Which orbitals give the best lower bound from a few operators: 6 electrons in 5 orbitals of azetidine with its N–C4 bond stretched to 1.90 Å

Azetidine (C₃H₇N, SMILES C1CNC1, with its heavy atoms numbered from the left), with its N–C4 bond stretched from 1.47 to 1.90 Å. Bond lengths in Å: C4–H10 1.08. We keep 6 electrons in 5 delocalized RHF/6-31G orbitals, named by their main parts, and freeze the other 26. Filled in the mean field: 1 = σ(C4–H10), 2 = sp(N) + σ(N–C4), 3 = sp(N) − σ(N–C4). Empty: 4 = σ*(N–C4), 5 = σ*(C4–H10).

Let a_p and b_p remove an up and a down electron from orbital p, and E_pq = a_p†a_q + b_p†b_q. Then H = Σ h_pq E_pq + ½ Σ (pq|rs) (E_pq E_rs − δ_qr E_ps) is defined by these rounded integrals, with h_pq = h_qp and (pq|rs) = (qp|rs) = (rs|pq). Any others are set to zero. That can drop small repulsion integrals, apart from their mean field, which we add to h. With that and the rounding, this H is only a model of the active space. Energies are in millihartree.
h11 = −2573, h22 = −2714, h33 = −2440, h44 = −2256, h55 = −1587, h12 = −94, h13 = 78, h14 = 46, h15 = −168, h23 = 15, h24 = −173, h25 = 21, h34 = 70, h35 = −15, h45 = 37
(11|11) = 658, (11|22) = 310, (11|33) = 317, (11|44) = 426, (11|55) = 622, (22|22) = 627, (22|33) = 508, (22|44) = 484, (22|55) = 283, (33|33) = 518, (33|44) = 468, (33|55) = 294, (44|44) = 555, (44|55) = 405, (55|55) = 646
(12|12) = 36, (13|13) = 26, (14|14) = 37, (15|15) = 143, (23|23) = 96, (24|24) = 81, (25|25) = 13, (34|34) = 116, (35|35) = 14, (45|45) = 21
(11|12) = −63, (11|13) = 31, (11|14) = −40, (11|15) = 16, (11|23) = −77, (11|24) = −44, (11|25) = 5, (11|34) = 93, (11|35) = −16, (11|45) = −16, (22|12) = 70, (22|13) = −30, (22|14) = 17, (22|15) = 35, (22|23) = 60, (22|24) = 110, (22|25) = −6, (22|34) = −71, (22|35) = 12, (22|45) = −3, (33|12) = 45, (33|13) = −33, (33|14) = 4, (33|15) = 41, (33|23) = 53, (33|24) = 44, (33|25) = −6, (33|34) = −80, (33|35) = 11, (33|45) = −5, (44|12) = 31, (44|13) = −32, (44|14) = −20, (44|15) = 88, (44|23) = −38, (44|24) = 24, (44|25) = −19, (44|34) = 10, (44|35) = 15, (44|45) = −3, (55|12) = −69, (55|13) = 41, (55|14) = −27, (55|15) = −9, (55|23) = −77, (55|24) = −55, (55|25) = 6, (55|34) = 101, (55|35) = −14, (55|45) = −4
(12|13) = −25, (12|14) = −3, (12|15) = 14, (12|23) = 15, (12|24) = 34, (12|34) = −28, (12|35) = 2, (12|45) = −6, (13|14) = 15, (13|15) = −18, (13|23) = 2, (13|24) = −14, (13|34) = 14, (13|45) = 10, (14|15) = −20, (14|23) = 14, (14|24) = 20, (14|25) = −3, (14|34) = −30, (14|35) = 9, (14|45) = 19, (15|23) = −15, (15|24) = −18, (15|25) = −35, (15|34) = 32, (15|35) = 29, (15|45) = 5, (23|24) = 20, (23|25) = 6, (23|34) = −60, (23|45) = −2, (24|25) = 6, (24|34) = −61, (24|35) = −3, (24|45) = −6, (25|34) = −10, (25|35) = −12, (25|45) = −10, (34|35) = 2, (34|45) = 5, (35|45) = 13

E₀ is the lowest energy of this finite-basis H for 6 electrons with total spin 0. ⟨H⟩ is linear in the moments γ_pq = ⟨E_pq⟩ and Γ(pq|rs) = ⟨E_pq E_rs⟩ − δ_qr γ_ps, the spin-free one- and two-electron reduced density matrices (RDMs). As H is real, we can take the state to be real, with γ_pq = γ_qp and Γ(pq|rs) = Γ(rs|pq) = Γ(qp|sr). Minimizing ⟨H⟩ over all values of the moments that meet a chosen set of necessary conditions is a semidefinite program, and gives a lower bound (the variational 2-RDM method, or bootstrap).

Our operators are the excitations E_pq, the triplet excitations M_pq = √6 b_p†a_q, the singlet pairs S_pq = b_q a_p + b_p a_q, the triplet pairs T_pq = √6 a_q a_p, the hole pairs S† and T†, and c_p = √2 a_p and c†. The square roots only clear fractions. Averaging a state over all directions of its spin leaves γ and Γ unchanged, so we always do so, for trial states too. Then γ and Γ determine the averages of our operators' products. Normal ordering gives
⟨E_pq†E_rs⟩ = δ_pr γ_qs + Γ(qp|rs)
⟨M_pq†M_rs⟩ = 3δ_pr γ_qs − Γ(qp|rs) − 2Γ(qs|rp)

The N-representability conditions that we impose are:
- Sum rules, two for the number of electrons and one for the total spin: Σ γ_pp = 6, Σ_r Γ(pq|rr) = 5γ_pq and Σ_r Γ(pr|rq) = −γ_pq.
- Box bounds: 0 ≤ γ_pp ≤ 2, 0 ≤ Γ(pp|qq) ≤ 4, and any other γ is within ±1 and Γ within ±2.
- ⟨A†A⟩ ≥ 0 for each single operator A above.
- The square O†O has ⟨O†O⟩ ≥ 0 for every real combination O of the operators in a chosen basis, so that their moment matrix ⟨A†B⟩ is positive semidefinite. It has a block for each type of operator, and the constant 1 counts as type E. Complete blocks give the P (S, T), Q (S†, T†) and G (E, M) conditions.

This H is small enough to diagonalize, so we do that first. To make a trial state, we take the main kets of the exact lowest state, and optimize and round their amplitudes. This trial state, which we don't normalize, gives an upper bound. In its kets, pq creates the singlet pair a_p†b_q† + a_q†b_p†, and pp creates a_p†b_p†.
ψ = 500|11 22 33⟩ − 77|11 22 44⟩ − 39|22 33 55⟩ − 37|11 23 44⟩ − 33|11 33 44⟩ − 17|13 22 44⟩ + 13|11 22 34⟩ − 11|22 33 44⟩ − 10|12 33 55⟩ + 10|13 22 55⟩ + 9|12 33 44⟩ + 7|22 44 55⟩ + 6|13 22 45⟩ + 6|22 33 45⟩ − 4|11 22 55⟩ − 4|12 33 45⟩ − 4|15 22 34⟩ + 4|23 44 55⟩ − 3|11 23 55⟩ − 3|11 33 55⟩ + 3|33 44 55⟩ + 2|11 25 34⟩
Its energy is U ≈ −9479.790, and its correlation energy, counted from its first ket, is 53. The orbitals hold 1.98, 1.98, 1.94, 0.08 and 0.02 electrons. By the gap we mean U minus the lower bound, and by a gain or loss a rise or fall of the lower bound. We also solve with complete blocks beforehand, and use that bound and E₀ to judge our progress and decide when to stop.

We start with these operators in the basis:
Complete blocks: S, S†, T, T†
The bound is then −9513.7.

A complete block is the same condition in any orbitals, but a few operators are not, and nor are the box bounds. We add up to 15 operators in these orbitals, and then start again in atom-centred orbitals that span the same space. To set that budget, we made a first run in each set of orbitals, not shown here. Each could go past 15 operators while its gap was still large, but had to stop once it had 27 or more. They added 15 and 18 respectively. We took the smallest number, but at least 15. At each step we look for single operators or small groups that would rule out the current minimizer, and shortlist them, mainly by cheap estimates that use ψ. We try each candidate by solving again, and keep the one that raises the bound most per operator. Those that we show or work through are picked afterwards: the winner, and a sample that favours large gains and violations. Choices are made before rounding, and ties or very near ties are broken arbitrarily. Gains, losses and computed bounds follow from the rounded gaps, so a very small gain or loss shows as zero. Moments, matrix entries, weights and other diagnostics are each rounded from unrounded values, so they can disagree in the last digits, or show as zero when small. Numbers are computed in floating point unless they are called proved. Proved bounds are rounded outwards, and the windows between them come from the printed numbers, as do percentages. By the minimizer we mean the optimal moments, taken near their analytic centre if they aren't unique.

In tables, O combines the new operators, and perhaps some already in the basis, so that its square has a negative average at the minimizer.

Steps 1 to 5, showing only what we keep:
step | gap | add | O | ⟨O†O⟩ | in ψ | gain
1 | 33.9 | E15, E34, E43, E51 | E15 + 0.9 E34 + 0.4 E43 + 0.4 E51 | −0.54 | 0.30 | 15.1
2 | 18.80 | E42 | E15 − 0.2 E42 + 0.1 E51 | −0.051 | 0.075 | 5.67
3 | 13.13 | E44 | E15 + 0.4 E44 + 0.1 E51 | −0.016 | 0.030 | 1.83
4 | 11.30 | E14, E24, E25, E41 | E25 + 0.9 E14 + 0.6 E24 + 0.1 E41 − 0.1 E43 − 0.1 E51 | −0.046 | 0.027 | 4.26
5 | 7.04 | E11 | E34 + 0.16 E43 − 0.07 E42 − 0.04 E11 − 0.04 E41 + 0.04 E51 | −0.0029 | 0.0022 | 0.66

The dual solution is a certificate: it writes ⟨H⟩ as the bound plus nonnegative terms, such as weighted squares. A term's slack is its value in ψ, so the slacks add up to the gap and show where the bound, or ψ, falls short. In a tight certificate, an operator's square can therefore have a large weight only if the operator nearly annihilates ψ. A certificate's split into squares isn't unique, so squares that we quote in different places can come from different splits. If a square averages to −v at the minimizer, forcing it up to zero should raise the bound by about kv²/2, where k is its stiffness. A new operator often gains more than that, since it allows other squares too. One extra solve gives the stiffness of every square: 1/k = gᵀ(∇²Φ)⁻¹g, where g is the gradient of that average with respect to the independent moments, and Φ = −μ Σ log det is the interior-point solver's barrier, summed over the blocks and scalar inequalities, at the central path's point with μ = gap/200.

Step 6. The gap is 6.38. We try 22 candidates, and show 6.
Slack in each block or other part of the certificate, leaving out any that rounds to zero: single operators 0.1, E 1.1, S 1.7, S† 2.4, T† 1.1.
Terms with most slack, taking at most one from each block: the square of S14† + 0.67 S13† − 0.56 S12† + 0.5 S34† + … with weight 62 has 1.5; the square of S45 + 0.59 S35 − 0.58 S25 + 0.42 S55 + … with weight 56 has 1.1; the square of E15 − 0.35 E25 − 0.31 E14 + 0.2 E34 + … with weight 218 has 0.9.
The off-diagonal moments that lower the minimizer's energy most, relative to ψ, are Γ(15|15) = −0.175 (−0.155 in ψ; coefficient 143 in ⟨H⟩, counting every term with this moment), Γ(22|34) = 0.097 (0.083 in ψ; coefficient −142 in ⟨H⟩), Γ(15|22) = −0.026 (−0.003 in ψ; coefficient 70 in ⟨H⟩) and Γ(15|34) = −0.078 (−0.054 in ψ; coefficient 64 in ⟨H⟩).
add | lowest eigenvector of the enlarged matrix | eigenvalue −v | eigenvector's square in ψ | k | kv²/2 | gain
E13 | 0.5 E24 + 0.5 E25 − 0.5 E14 − 0.3 E13 + … | −0.0014 | 0.0029 | 5300 | 0.01 | 0.04
E35 | 0.8 E35 − 0.5 E34 + 0.3 E14 + 0.2 E24 + … | −0.0058 | 0.0030 | 2700 | 0.05 | 0.09
E35, E52, E53 | 0.6 E35 + 0.5 E14 + 0.5 E15 − 0.3 E25 + … | −0.0090 | 0.0043 | 4600 | 0.19 | 0.97
E52 | 0.7 E15 − 0.4 E25 + 0.4 E34 − 0.04 E52 + … | −0.0023 | 0.0029 | 46000 | 0.12 | 0.34
E53 | 0.7 E15 + 0.6 E14 − 0.4 E25 + 0.05 E53 + … | −0.0035 | 0.0038 | 12000 | 0.07 | 0.36
M44, M55 | 0.8 M55 + 0.6 M44 | −0.012 | 0.0025 | 2400 | 0.17 | 0.11
We keep E53, which moves an electron from sp(N) − σ(N–C4) to σ*(C4–H10).

Step 7. The gap is 6.02. We try 22 candidates, and show 10.
add | eigenvector | −v | in ψ | k | kv²/2 | gain
1 | 0.8 E34 − 0.2 E14 − 0.2 E11 + 0.4 + … | −0.0018 | 0.0019 | 9400 | 0.02 | 0.05
E13, E35, E45 | 0.7 E35 + 0.4 E14 − 0.4 E45 + 0.3 E15 + … | −0.0069 | 0.0071 | 2000 | 0.05 | 0.18
E23 | 0.8 E15 + 0.4 E23 − 0.4 E14 − 0.1 E25 + … | −0.0012 | 0.0028 | 9300 | 0.01 | 0.02
E31 | 0.7 E25 − 0.6 E15 + 0.2 E24 + 0.1 E31 + … | −0.00068 | 0.0031 | 34000 | 0.01 | 0.05
E32 | 0.9 E15 − 0.3 E32 − 0.2 E25 + 0.1 E44 + … | −0.0038 | 0.0048 | 8000 | 0.06 | 0.14
E35 | 0.6 E35 + 0.4 E15 − 0.4 E34 + 0.4 E14 + … | −0.0032 | 0.0034 | 5600 | 0.03 | 0.11
E45 | 0.8 E15 − 0.4 E25 − 0.3 E34 + 0.1 E45 + … | −0.00016 | 0.0019 | 200000 | <0.01 | 0.01
E52 | 0.8 E15 − 0.5 E25 + 0.3 E34 − 0.04 E52 + … | −0.0024 | 0.0023 | 63000 | 0.18 | 0.39
E55 | 0.8 E34 − 0.3 E14 − 0.3 E24 + 0.3 E55 + … | −0.0032 | 0.0035 | 2500 | 0.01 | 0.03
M44, M55 | 0.8 M55 + 0.6 M44 | −0.0059 | 0.0025 | 2900 | 0.05 | 0.02
We keep E52, which moves an electron from sp(N) + σ(N–C4) to σ*(C4–H10).

Step 8. The gap is 5.63. We try 18 candidates, and show 9.
add | eigenvector | −v | in ψ | k | kv²/2 | gain
1 | 0.7 E34 + 0.4 E25 − 0.4 E15 + 0.2 + … | −0.00065 | 0.0018 | 27000 | 0.01 | 0.05
E12 | 0.9 E15 + 0.3 E34 − 0.2 E25 + 0.2 E12 + … | −0.00056 | 0.0017 | 120000 | 0.02 | 0.06
E22 | 0.8 E15 + 0.5 E34 − 0.2 E14 + 0.2 E22 + … | −0.0014 | 0.0028 | 25000 | 0.02 | 0.08
E31, E45 | 0.8 E45 + 0.4 E31 − 0.3 E15 + 0.09 E25 + … | −0.0038 | 0.011 | 3600 | 0.03 | 0.08
E32 | 0.9 E15 − 0.3 E32 − 0.1 E25 + 0.1 E44 + … | −0.0037 | 0.0039 | 8100 | 0.06 | 0.14
E33 | 0.8 E15 − 0.4 E25 + 0.2 E11 − 0.2 E33 + … | −0.0026 | 0.0035 | 17000 | 0.06 | 0.15
E35 | 0.7 E15 + 0.6 E35 + 0.3 E14 − 0.3 E34 + … | −0.0030 | 0.0030 | 10000 | 0.05 | 0.22
E55 | 0.8 E34 − 0.3 E15 − 0.3 E14 + 0.1 E55 + … | −0.00065 | 0.0016 | 11000 | <0.01 | 0.03
M44, M55 | 0.8 M55 + 0.6 M44 | −0.0017 | 0.0025 | 3700 | 0.01 | 0.01
We keep E35, which moves an electron from σ*(C4–H10) to sp(N) − σ(N–C4). Since E35 takes an electron from the nearly empty σ*(C4–H10), it nearly annihilates ψ, and its square averages to only 0.0015 there. The new certificate has E35 in the square of E15 − 0.34 E25 + 0.27 E35 + 0.1 E51 + …, with weight 228, and its cross terms with E35 supply 12 of the coefficient 58 of Γ(15|35) in ⟨H⟩.

Step 9. The gap is 5.41. We try 12 candidates.
As a check, we then solve for each operator not yet in block E, with these gains: the constant → 0.04; E12 → 0.09; E13 → 0.04; E21 → 0.05; E22 → 0.10; E23 → 0.00; E31 → 0.02; E32 → 0.16; E33 → 0.18; E45 → 0.04; E54 → 0.01; E55 → 0.03.
The best of these is also the best of our candidates. We keep E33, which counts the electrons in sp(N) − σ(N–C4).

With 15 operators added, the bound is −9485.02 and the gap is 5.23.

The sum-of-squares certificate for the conditions that we chose, rounded to rational numbers and verified in exact arithmetic, proves E₀ ≥ −9485.02. These are some of its main squares:
weight | operator | slack
364 | E15 − 0.25 E25 + 0.19 E35 − 0.12 E14 + … | 0.4
102 | E24 − 0.68 E34 + 0.38 E14 − 0.19 E43 + … | 0.1
68 | S44 − 0.36 S34 + 0.21 S24 + 0.17 S15 + … | 0.2
Since E15 takes an electron from the nearly empty σ*(C4–H10), it nearly annihilates ψ, and its square averages to only 0.016 there.
To see why E34 and E43 go together, note that E34|11 22 44⟩ = E43|11 22 33⟩. These kets have amplitudes −77 and 500 in ψ, so they cancel in E34 + 0.15 E43. Its square averages to 0.017 in ψ, against 0.062 for E34 alone.

With the trial state, we have proved −9485.02 ≤ E₀ ≤ −9479.79, a window of 5.23, or 10% of ψ's correlation energy. Our earlier diagonalization gave E₀ ≈ −9480.17, so the lower bound is off by 4.85 and the upper by 0.38.

Now take atom-centred orbitals. In terms of the first set of orbitals χ, they are:
1 = sp(C4→H10) ≈ 0.73χ1 − 0.17χ2 + 0.10χ3 + 0.66χ5
2 = s(H10) ≈ 0.63χ1 − 0.14χ2 + 0.13χ3 − 0.75χ5
3 = sp(N) ≈ 0.07χ1 + 0.77χ2 + 0.64χ3
4 = sp(N→C4) ≈ 0.20χ1 + 0.46χ2 − 0.58χ3 + 0.64χ4
5 = sp(C4→N) ≈ 0.17χ1 + 0.39χ2 − 0.48χ3 − 0.76χ4
The integrals are rounded afresh, so E₀ may change a little:
h11 = −2283, h22 = −1821, h33 = −2591, h44 = −2613, h55 = −2265, h12 = −434, h13 = 18, h14 = −4, h15 = −139, h23 = −2, h24 = −12, h25 = −39, h34 = −168, h35 = −29, h45 = −154
(11|11) = 812, (11|22) = 501, (11|33) = 234, (11|44) = 292, (11|55) = 619, (22|22) = 824, (22|33) = 187, (22|44) = 221, (22|55) = 375, (33|33) = 763, (33|44) = 625, (33|55) = 283, (44|44) = 768, (44|55) = 366, (55|55) = 664
(12|12) = 14, (15|15) = 67, (25|25) = 5, (34|34) = 68, (35|35) = 2, (45|45) = 10
(11|12) = 3, (11|13) = 3, (11|14) = 2, (11|15) = 10, (11|23) = −2, (11|25) = 3, (11|34) = 20, (11|35) = −17, (11|45) = −16, (22|12) = 23, (22|14) = 3, (22|15) = 9, (22|23) = −3, (22|24) = −5, (22|25) = −15, (22|34) = 11, (22|35) = −9, (22|45) = −4, (33|12) = −2, (33|14) = −9, (33|15) = 16, (33|25) = 8, (33|34) = 8, (33|35) = 12, (33|45) = −16, (44|12) = −3, (44|13) = −2, (44|14) = −9, (44|15) = 27, (44|25) = 11, (44|34) = 42, (44|35) = 5, (44|45) = −7, (55|12) = −13, (55|15) = 28, (55|25) = 12, (55|34) = 30, (55|35) = −15, (55|45) = −2
(12|15) = 3, (12|25) = −2, (13|15) = −3, (13|34) = −2, (14|15) = −5, (15|34) = 2, (15|45) = 5, (34|35) = −5, (34|45) = 6

As before, we first diagonalize H, solve with complete blocks, and make a trial state:
ψ = 200|12 33 45⟩ + 185|11 33 45⟩ + 163|11 33 44⟩ + 156|12 33 44⟩ + 143|22 33 45⟩ + 105|12 33 55⟩ + 104|22 33 44⟩ + 93|11 33 55⟩ + 83|22 33 55⟩ − 11|11 24 33⟩ − 10|12 35 44⟩ + 10|15 24 33⟩ − 10|22 35 44⟩ − 9|12 44 55⟩ − 8|11 44 55⟩ − 8|22 44 55⟩ − 8|33 44 55⟩ − 7|11 35 44⟩ + 6|11 23 44⟩ − 6|24 33 55⟩ + 5|11 23 45⟩ − 5|11 25 33⟩ − 5|11 34 55⟩ − 5|14 33 55⟩ − 4|13 22 44⟩ − 4|13 22 45⟩ + 4|14 22 33⟩ − 3|12 34 55⟩
Its energy is U ≈ −9477.024, and its correlation energy, counted from the determinant of its most occupied natural orbitals, is 53. The orbitals hold 1.12, 0.88, 2.00, 1.13 and 0.88 electrons, each rounded separately.

With the same starting basis, the bound is −9511.7.

Step 1. The gap is 34.7. We try 22 candidates, and show 8.
Terms with most slack: the square of T24† + 0.72 T14† + 0.72 T15† + 0.51 T25† + … with weight 37 has 12; the square of S12† + 0.75 S22† + 0.66 S11† − 0.19 S15† + … with weight 97 has 5.
Off the diagonal, the energy is lowered most by γ34 = 0.041 (0.030 in ψ; coefficient −336 in ⟨H⟩), γ45 = 0.913 (0.909 in ψ; coefficient −308 in ⟨H⟩) and Γ(11|34) = −0.008 (0.027 in ψ; coefficient 40 in ⟨H⟩).
add | eigenvector | −v | in ψ | k | kv²/2 | gain
E11, E12, E44 | 0.8 E11 − 0.5 E44 − 0.4 E12 | −0.12 | 0.10 | 1100 | 7.9 | 13.4
E11, E44, E45 | 0.8 E44 − 0.5 E11 − 0.4 E45 | −0.12 | 0.11 | 890 | 6.4 | 6.5
E15, E25, E41 | 0.8 E25 + 0.6 E15 − 0.07 E41 | −0.010 | 0.051 | 6000 | 0.3 | 0.4
E51, E52 | 0.8 E52 − 0.5 E51 | −0.0084 | 0.046 | 7300 | 0.3 | 0.4
M11, M22 | 0.7 M11 + 0.7 M22 | −0.022 | 0.0059 | 1200 | 0.3 | 0.3
M12, M21 | 0.8 M12 + 0.6 M21 | −0.022 | 0.012 | 1100 | 0.3 | 0.3
M44, M55 | 0.7 M44 + 0.7 M55 | −0.023 | 0.0079 | 1200 | 0.3 | 0.4
M45, M55 | 0.9 M45 + 0.5 M55 | −0.026 | 0.0070 | 1200 | 0.4 | 0.5
We keep E11, E12 and E44. The operator E11 − 1.1 E12 takes an electron from the antibonding combination of sp(C4→H10) and s(H10), φ1 − 1.1φ2 (where φ_p is orbital p), which holds only 0.019 electrons. So its square averages to only 0.053 in ψ, against 1.7 for E11 alone. The new certificate has E11 in the square of E11 − 0.72 E12 − 0.37 E44, with weight 127, and its cross terms with E11 supply −183 of the coefficient −868 of γ12 in ⟨H⟩.

Step 2. The gap is 21.27. We try 30 candidates, and show 6.
Slack by part: single operators 0.2, E 7.7, S 4.1, S† 6.2, T† 3.1.
Terms with most slack: the square of E11 − 0.72 E12 − 0.37 E44 with weight 127 has 8; the square of S12† − 0.96 S15† − 0.87 S25† + 0.86 S22† + … with weight 50 has 2.7; the square of S15 − 0.89 S25 − 0.3 S24 + 0.2 S14 + … with weight 89 has 2.0.
Off the diagonal, the energy is lowered most by γ34 = 0.061 (0.030 in ψ; coefficient −336 in ⟨H⟩), γ45 = 0.918 (0.909 in ψ; coefficient −308 in ⟨H⟩), γ15 = 0.035 (0.027 in ψ; coefficient −278 in ⟨H⟩) and Γ(11|34) = −0.01 (0.03 in ψ; coefficient 40 in ⟨H⟩).
add | eigenvector | −v | in ψ | k | kv²/2 | gain
E15 | 0.8 E11 − 0.6 E12 − 0.3 E44 − 0.08 E15 | −0.0032 | 0.036 | 79000 | 0.40 | 0.51
E21, E22 | 0.6 E11 − 0.4 E22 + 0.4 E21 − 0.4 E12 + … | −0.056 | 0.030 | 4400 | 6.9 | 10.57
E35 | 0.7 E35 − 0.6 E11 + 0.4 E12 + 0.3 E44 | −0.030 | 0.032 | 2300 | 1.0 | 1.55
E45 | 0.7 E11 − 0.6 E44 − 0.4 E12 + 0.3 E45 | −0.024 | 0.034 | 4800 | 1.4 | 2.66
E45, E54, E55 | 0.6 E44 − 0.5 E11 − 0.4 E55 + 0.3 E54 + … | −0.082 | 0.021 | 2200 | 7.4 | 11.01
M44, M45 | 0.9 M45 − 0.5 M44 | −0.045 | 0.0046 | 1600 | 1.6 | 2.50
We keep E21 and E22. The operator E21 − 1.1 E22 takes an electron from the antibonding combination of sp(C4→H10) and s(H10), φ1 − 1.1φ2, which holds only 0.019 electrons. So its square averages to only 0.064 in ψ, against 1.7 for E21 alone. The new certificate has E21 in the square of E11 − 0.79 E22 − 0.78 E12 + 0.64 E21 + …, with weight 128.

Step 3. The gap is 10.70. We try 28 candidates.
Slack by part: single operators 0.3, E 1.4, S 3.4, S† 2.9, T 0.2, T† 2.5.
Terms with most slack: the square of S15 − 0.88 S25 − 0.39 S24 + 0.25 S14 + … with weight 85 has 2.4; the square of E11 − 0.79 E22 − 0.78 E12 + 0.64 E21 + … with weight 128 has 1.4.
As a check, we then solve for each operator not yet in block E, with these gains: the constant → 0.79; E13 → 0.07; E14 → 0.08; E15 → 0.08; E23 → 0.05; E24 → 0.11; E25 → 0.11; E31 → 0.00; E32 → 0.00; E33 → 0.44; E34 → 1.55; E35 → 0.22; E41 → 0.07; E42 → 0.00; E43 → 2.42; E45 → 0.22; E51 → 0.09; E52 → 0.01; E53 → 1.73; E54 → 0.52; E55 → 2.12.
The best of these is also the best of our candidates. We keep E43, which moves an electron from sp(N) to sp(N→C4). The new certificate has E43 in the square of E11 − 0.85 E22 − 0.79 E12 + 0.05 E43 + …, with weight 127, and its cross terms with E43 supply 12 of the coefficient 40 of Γ(11|34) in ⟨H⟩.

Step 4. The gap is 8.28. We try 26 candidates, and show 7.
add | eigenvector | −v | in ψ | k | kv²/2 | gain
E41, E51, E52 | 0.8 E51 + 0.6 E41 − 0.2 E52 − 0.03 E21 + … | −0.017 | 0.024 | 1100 | 0.16 | 0.19
E45 | 0.6 E22 − 0.4 E21 − 0.4 E11 + 0.3 E45 + … | −0.012 | 0.012 | 850 | 0.06 | 0.11
E53 | 0.6 E11 − 0.5 E22 − 0.4 E12 + 0.2 E53 + … | −0.0043 | 0.0073 | 6700 | 0.06 | 0.24
E54 | 0.7 E11 + 0.4 E21 − 0.4 E44 − 0.2 E54 + … | −0.016 | 0.012 | 1800 | 0.23 | 0.48
E54, E55 | 0.5 E22 − 0.5 E11 − 0.4 E55 − 0.4 E21 + … | −0.036 | 0.023 | 880 | 0.57 | 1.79
E55 | 0.7 E22 + 0.5 E12 − 0.3 E21 − 0.3 E55 + … | −0.0076 | 0.0044 | 22000 | 0.64 | 1.32
M44, M45 | 0.9 M45 − 0.5 M44 | −0.018 | 0.0046 | 1900 | 0.31 | 0.36
We keep E55, which counts the electrons in sp(C4→N).

Step 5. The gap is 6.96. We try 27 candidates, and show 7.
Slack by part: E 0.7, S 2.3, S† 2.6, T† 1.4.
Terms with most slack: the square of S15 − 0.86 S25 − 0.31 S24 + 0.18 S14 + … with weight 72 has 1.7; the square of S15† + 0.84 S25† + 0.28 S44† − 0.23 S55† + … with weight 68 has 1.3.
(a) The minimizer has Γ(15|42) = −0.40 (−0.44 in ψ; coefficient 0 in ⟨H⟩) and Γ(44|55) = 0.694 (0.685 in ψ). For A = M54, B = M44 and C = M12,
⟨A†A⟩ = 3γ44 − 2Γ(44|55) − Γ(45|54) = 1.324
⟨A†B⟩ = −3Γ(44|45) = −1.646, ⟨B†B⟩ = 3γ44 − 3Γ(44|44) = 2.035
⟨A†C⟩ = −Γ(12|45) − 2Γ(15|42) = −0.147, ⟨B†C⟩ = −Γ(12|44) − 2Γ(14|42) = 0.02, ⟨C†C⟩ = 3γ22 − 2Γ(11|22) − Γ(12|21) = 0.86
So O = A + 0.8B + 0.2C has ⟨O†O⟩ = −0.025, against 0.044 in ψ.
Adding M12, M44 and M54 would give the enlarged matrix the lowest eigenvalue −0.017, whose eigenvector's square has stiffness 2500, which suggests a gain of 0.36. They gain 0.48.
(b) The minimizer has Γ(22|45) = 0.75 (0.80 in ψ; coefficient −8 in ⟨H⟩) and Γ(12|54) = 0.89 (0.85 in ψ; coefficient 0 in ⟨H⟩). For A = E22, B = E21, C = E55 and D = E54,
⟨A†A⟩ = γ22 + Γ(22|22) = 1.1720
⟨A†B⟩ = γ12 + Γ(12|22) = 1.3797, ⟨B†B⟩ = γ11 + Γ(12|21) = 1.712
⟨A†C⟩ = Γ(22|55) = 0.8068, ⟨B†C⟩ = Γ(12|55) = 0.8483, ⟨C†C⟩ = γ55 + Γ(55|55) = 1.075
⟨A†D⟩ = Γ(22|45) = 0.752, ⟨B†D⟩ = Γ(12|54) = 0.887, ⟨C†D⟩ = γ45 + Γ(45|55) = 1.274, ⟨D†D⟩ = γ44 + Γ(45|54) = 1.803
So O = A − 0.7B − 0.7C + 0.4D has ⟨O†O⟩ = −0.012, against 0.061 in ψ.
Adding E54 would give eigenvalue −0.029 and stiffness 580, so we expect 0.24. It gains 0.47.
Gains from other candidates: E34 → 0.25; E35 → 0.01; E41 and E51 → 0.08; E41, E51 and E52 → 0.14; M12, M54 and M55 → 0.44.
We keep E54, which moves an electron from sp(N→C4) to sp(C4→N). The operator E54 − 1.1 E55 takes an electron from the antibonding combination of sp(N→C4) and sp(C4→N), φ4 − 1.1φ5, which holds only 0.09 electrons. So its square averages to only 0.30 in ψ, against 1.8 for E54 alone. The new certificate has E54 in the square of E22 + 0.84 E12 − 0.82 E11 − 0.21 E55 + 0.019 E54 + …, with weight 154, and its cross terms with E54 supply −1.2 of the coefficient −4 of Γ(45|55) in ⟨H⟩.

Step 6. The gap is 6.49. We try 25 candidates, and show 6.
Off the diagonal, the energy is lowered most by Γ(15|51) = −0.55 (−0.51 in ψ; coefficient 67 in ⟨H⟩), γ45 = 0.912 (0.909 in ψ; coefficient −308 in ⟨H⟩) and Γ(15|15) = −0.018 (−0.006 in ψ; coefficient 67 in ⟨H⟩).
add | eigenvector | −v | in ψ | k | kv²/2 | gain
E41, E51, E52 | 0.8 E51 − 0.4 E52 + 0.4 E41 + 0.07 E22 + … | −0.012 | 0.011 | 650 | 0.05 | 0.05
E45 | 0.4 E44 − 0.4 E45 − 0.4 E55 − 0.4 E22 + … | −0.023 | 0.0025 | 460 | 0.12 | 0.85
E53 | 0.6 E22 + 0.5 E12 − 0.4 E11 + 0.09 E53 + … | −0.0012 | 0.0022 | 18000 | 0.01 | 0.05
M21, M45, M55 | 0.9 M45 + 0.5 M55 + 0.07 M21 | −0.015 | 0.010 | 3400 | 0.38 | 0.37
M34, M44, M54 | 0.6 M54 + 0.5 M44 + 0.5 M34 | −0.018 | 0.0040 | 2600 | 0.42 | 0.36
M44, M45 | 0.9 M45 − 0.5 M44 | −0.0085 | 0.0046 | 2200 | 0.08 | 0.07
We keep E45, which moves an electron from sp(C4→N) to sp(N→C4). The operator E45 − 0.9 E44 takes an electron from the antibonding combination of sp(C4→N) and sp(N→C4), φ5 − 0.9φ4, which holds only 0.08 electrons. So its square averages to only 0.20 in ψ, against 1.5 for E45 alone. The new certificate has E45 in the square of E44 − 0.59 E45 − 0.49 E55 + 0.4 E54 + …, with weight 172, and its cross terms with E45 supply −204 of the coefficient −308 of γ45 in ⟨H⟩.

Steps 7 to 9, showing only what we keep:
step | gap | add | O | ⟨O†O⟩ | in ψ | gain
7 | 5.64 | M11, M21, M44, M45 | M45 + 0.8 M21 + 0.7 M11 − 0.5 M44 | −0.15 | 0.012 | 0.75
8 | 4.89 | E53 | E22 + 0.83 E12 − 0.8 E11 − 0.66 E21 − 0.16 E55 + 0.05 E53 | −0.0018 | 0.0022 | 0.19
9 | 4.70 | E14 | E11 − 0.97 E22 − 0.9 E12 + 0.736 E21 − 0.11 E45 − 0.05 E14 | −0.00034 | 0.0024 | 0.08

At step 7 we also tried adding many operators at once and pruning them, but got no better small group. With 15 operators added, the bound is −9481.64 and the gap is 4.62.

The sum-of-squares certificate for the conditions that we chose, rounded to rational numbers and verified in exact arithmetic, proves E₀ ≥ −9481.65. These are some of its main squares:
weight | operator | slack
197 | E22 + 0.7 E12 − 0.57 E21 − 0.53 E11 + … | 0.21
151 | E44 − 0.59 E11 − 0.56 E45 − 0.45 E55 + … | 0.26
98 | S12† + 0.71 S11† + 0.53 S22† − 0.08 S25† + … | 0.31

With the trial state, we have proved −9481.65 ≤ E₀ ≤ −9477.02, a window of 4.63, or 8.7% of ψ's correlation energy. Our earlier diagonalization gave E₀ ≈ −9477.28, so the lower bound is off by 4.37 and the upper by 0.26.

Each set of orbitals has its own trial state, and complete blocks would leave them gaps of 2.033 and 1.922. So to compare them, we give how far each gap is above that:
operators added, at most | delocalized orbitals | atom-centred orbitals
0 | 31.9 | 32.8
3 | 31.9 | 19.35
6 | 9.27 | 6.36
9 | 9.27 | 3.72
12 | 3.99 | 3.72
15 | 3.20 | 2.70